Casimir inequalities for the spin-(2, ½, ½, ½, ½) Heisenberg chain of corner-sharing hexagons

Each cell n ∈ ℤ has spins aₙ, bₙ, cₙ, dₙ and fₙ of lengths 2, ½, ½, ½ and ½ (ħ = 1), and

H = Σₙ [aₙ·bₙ + aₙ·cₙ + dₙ·aₙ₊₁ + fₙ·aₙ₊₁ + bₙ·dₙ + cₙ·fₙ].

Bound the ground-state energy per cell, e, in exact rationals by adding angular momenta.

Bounds and percentage ranges are rounded outwards (lower ends down, upper ends up). The gap and percentages come from the printed bounds.

Averaged over n, let x = ⟨aₙ·bₙ + aₙ·cₙ + dₙ·aₙ₊₁ + fₙ·aₙ₊₁⟩/4 and y = ⟨bₙ·dₙ + cₙ·fₙ⟩/2, so that e = 4x + 2y. A block here is two groups of spins, with one coupling inside each and one between them. The pairs in a group of total length A add up to [A(A + 1) − Σs(s + 1)]/2, and groups of lengths A ≥ B have a scalar product in [−B(A + 1), AB]. A block's lowest level, averaged over its images under the lattice's symmetries, is a linear inequality on the means, and a linear program combines these.

Single bonds give x ≥ −3/2 and y ≥ −3/4, so e ≥ −6 − 3/2 = −15/2 = −7.5.

Blocks of three spins:
- b₁·(a₁ + d₁) ≥ −½×(5/2 + 1), so x + y ≥ −7/4 (the last optimum had −9/4).
Then e = 2x + 2(x + y) ≥ −3 − 7/2 = −13/2 = −6.5. An optimal point is x = −3/2, y = −1/4. Such blocks of four, five or six gain nothing in x and y alone.

All two-group blocks of up to six among seven consecutive spins (ordered a₁, b₁, c₁, d₁, f₁, a₂, …), with 12 unknowns, stay at −13/2.

From above, take products of blocks in which two groups at full length are coupled to their least total spin. The projection theorem gives the moments, and a bond between blocks has their product. Periods of 1 and 2 cells were searched.
- Single spins, repeated every two cells: point a₁, d₁, f₁, b₂, c₂ up and b₁, c₁, a₂, d₂, f₂ down. Then x = −1 and y = −1/4, so e ≤ −9/2 = −4.5.
- Pairs, repeated every two cells: couple a₁ with c₁ to total spin 3/2, pointing up, so that ⟨a₁·c₁⟩ = −3/2, ⟨aᶻ₁⟩ = 9/5 and ⟨cᶻ₁⟩ = −3/10; likewise a₂ with f₁, pointing down; point d₁, b₂, c₂ up and b₁, d₂, f₂ down. Then x = (−6×9/10 − 2×3/2)/8 = −21/20 and y = (−3×1/4 − 9/100)/4 = −21/100, so e ≤ −231/50 = −4.62.
- Up to five spins, repeated every cell: couple d₁ + f₁ + b₂ + c₂ (spin 2) with a₂ to a singlet, so that, for example, ⟨d₁·a₂⟩ = −3/2. Then x = −3/2 and y = 0, so e ≤ −6.

Numerically, locally translation-invariant density matrices on 9 spins certify e ≥ −6.221 (0.6 s for the best cluster tried), and a matrix-product state of bond dimension 32 certifies e ≤ −6.161 (1 s). The gap between the rational bounds −13/2 and −6 is 0.500, about 8.1% of |e| ≈ 6.161. By the numerical bounds, the rational lower bound's own error is 55 to 68% of that gap.

The matrix-product state has x = −1.456 and y = −0.168 (uncertified). Its excess over −13/2 is the sum of each inequality's slack times its multiplier:

inequality | slack | multiplier | product
x ≥ −3/2 | 0.044 | 2 | 0.088
x + y ≥ −7/4 | 0.126 | 2 | 0.252

These products, from the rounded means, add up to 0.340.

With coupling J on the y bonds, e = 4x + 2Jy. The inequalities above give:

J | optimal x, y | e ≥
0 to 2 | −3/2, −1/4 | −6 − (1/2)J
2 to 4 | −1, −3/4 | −4 − (3/2)J